A Schur complement for hard-core bosons on two tetrahedra that share a corner

The bonds ⟨ij⟩ are 1–2, 1–3, 1–4, 2–3, 2–4, 3–4, 4–5, 4–6, 4–7, 5–6, 5–7, 6–7. N bosons, at most one to a site, have H = Σ [V nᵢnⱼ − t(bᵢ†bⱼ + bⱼ†bᵢ)]. Enclose the lowest eigenvalue E₀ for
  (a) N = 4; t = 1; V = −2
  (b) N = 4; t = 2 on 1–2, 1–3, 2–3, 5–6, 5–7, 6–7 and 1 elsewhere; V = 8 on 1–2, 1–3, 2–3, 5–6, 5–7, 6–7 and 6 elsewhere
  (c) N = 4; t = 1; V = 2
  (d) N = 4; t = 1; V = 2 on 1–2, 1–3, 2–3, 5–6, 5–7, 6–7 and −1 elsewhere

Bounds, including intermediate ones, are rounded outwards (lower ones down, upper ones up). Percentages come from the rounded numbers as printed.

(a) No off-diagonal element is positive, so by Perron–Frobenius some ground state is nonnegative and has every symmetry. Up to the site permutations (1 5 2 6 3 7) and (1 2), the amplitudes (with their weights) are ψ₁ on 1111000 (2), ψ₂ on 1110100 (6), ψ₃ on 1101100 (18), ψ₄ on 1100110 (9). The weight w counts the configurations that share an amplitude. H is symmetric for the squared norm Σ wψ², and ⟨H⟩ = Σ wψ(Hψ)/Σ wψ². On the amplitudes, H acts as
  (Hψ)₁ = −12ψ₁ − 3ψ₂
  (Hψ)₂ = −ψ₁ − 8ψ₂ − 3ψ₃
  (Hψ)₃ = −ψ₂ − 12ψ₃ − 2ψ₄
  (Hψ)₄ = −4ψ₃ − 8ψ₄

Single out ψ₁, which has the lowest diagonal entry. Call its index a, and write Hₐₖ for the coefficient of ψₖ in (Hψ)ₐ. The block Q of the other amplitudes has no positive off-diagonal element. So for any positive vector u, it exceeds the diagonal matrix of the ratios dₖ = (Qu)ₖ/uₖ by a sum of squares. Eliminating those amplitudes then proves H ≥ E, if E is below every dₖ and Σₖ HₐₖHₖₐ/(dₖ − E) ≤ Hₐₐ − E. With u = (2, 3, 2) the ratios are −25/2, −14, −14, and E = −14.01 passes:
  3/(−25/2 + 14.01) ≤ 1.9868 ≤ −12 + 14.01 = 2.01.

For an upper bound, ψ = (3, 2, 3, 2) has Hψ = (−42, −28, −42, −28) and ⟨H⟩ = (−252 − 336 − 2268 − 504)/(18 + 24 + 162 + 36) = −14. Ignoring the degeneracy H₁₁ = H₃₃, second-order perturbation theory, Hₐₐ − Σₖ HₐₖHₖₐ/(Hₖₖ − Hₐₐ), gives −12 − 3/4 = −12.75, provably too high.

Hence −14.01 ≤ E₀ ≤ −14, a gap of 0.50% of the trial energy's depth below the best unsymmetrized configuration (at −12). Numerically (uncertified) E₀ ≈ −14.0000, so the lower bound has all of the slack.

(b) Now
  (Hψ)₁ = 42ψ₁ − 3ψ₂
  (Hψ)₂ = −ψ₁ + 20ψ₂ − 3ψ₃
  (Hψ)₃ = −ψ₂ + 18ψ₃ − 2ψ₄
  (Hψ)₄ = −4ψ₃ + 8ψ₄

Single out ψ₄. With u = (1, …, 1) the ratios are 39, 16, 17, and E = 7.18 passes:
  8/(17 − 7.18) ≤ 0.8147 ≤ 8 − 7.18 = 0.82.

With u = (1, 1, 2) the ratios are 39, 13, 35/2, and E = 7.22 passes:
  8/(35/2 − 7.22) ≤ 0.7783 ≤ 8 − 7.22 = 0.78.

For an upper bound, ψ = (0, 1, 3, 15) has Hψ = (−3, 11, 23, 108) and ⟨H⟩ = (66 + 1242 + 14580)/(6 + 162 + 2025) = 5296/731 ≤ 7.2449. Second-order perturbation theory gives 8 − 4/5 = 7.2, provably too low.

Hence 7.22 ≤ E₀ ≤ 7.2449, a gap of 0.28% of the trial energy's depth below the best unsymmetrized configuration (at 16). Numerically E₀ ≈ 7.2398, so the lower bound has 80% of the slack.

(c) Now
  (Hψ)₁ = 12ψ₁ − 3ψ₂
  (Hψ)₂ = −ψ₁ + 4ψ₂ − 3ψ₃
  (Hψ)₃ = −ψ₂ + 4ψ₃ − 2ψ₄
  (Hψ)₄ = −4ψ₃

Single out ψ₄. With u = (1, …, 1) the ratios are 9, 0, 3, and E = −1.71 passes:
  8/(3 + 1.71) ≤ 1.6986 ≤ 1.71.

With u = (1, 3, 5) the ratios are 3, −4/3, 17/5, and E = −1.6 passes:
  8/(17/5 + 1.6) ≤ 1.6000 ≤ 1.6.

For an upper bound, ψ = (0, 1, 2, 5) has Hψ = (−3, −2, −3, −8) and ⟨H⟩ = (−12 − 108 − 360)/(6 + 72 + 225) = −160/101 ≤ −1.5841. Second-order perturbation theory gives −2, provably too low.

Hence −1.6 ≤ E₀ ≤ −1.5841, a gap of 0.28% of the trial energy's depth below the best unsymmetrized configuration (at 4). Numerically E₀ ≈ −1.5900, so the lower bound has 63% of the slack.

(d) Now
  (Hψ)₁ = 3ψ₁ − 3ψ₂
  (Hψ)₂ = −ψ₁ + 4ψ₂ − 3ψ₃
  (Hψ)₃ = −ψ₂ − 5ψ₃ − 2ψ₄
  (Hψ)₄ = −4ψ₃

Single out ψ₃. With u = (1, …, 1) the ratios are 0, 3, 0, and E = −6.54 passes:
  3/(3 + 6.54) + 8/(0 + 6.54) ≤ 1.5378 ≤ −5 + 6.54 = 1.54.

With u = (1, 3, 5) the ratios are −6, 11/3, 0, and E = −6.53 passes:
  3/(11/3 + 6.53) + 8/(0 + 6.53) ≤ 1.5194 ≤ −5 + 6.53 = 1.53.

For an upper bound, ψ = (1, 3, 10, 6) has Hψ = (−6, −19, −65, −40) and ⟨H⟩ = (−12 − 342 − 11700 − 2160)/(2 + 54 + 1800 + 324) = −7107/1090 ≤ −6.5201. Second-order perturbation theory gives −5 − 1/3 − 8/5 ≈ −6.933, provably too low.

Hence −6.53 ≤ E₀ ≤ −6.5201, a gap of 0.18% of the trial energy's depth below the best unsymmetrized configuration (at −1). Numerically E₀ ≈ −6.52080, so the lower bound has 93% of the slack.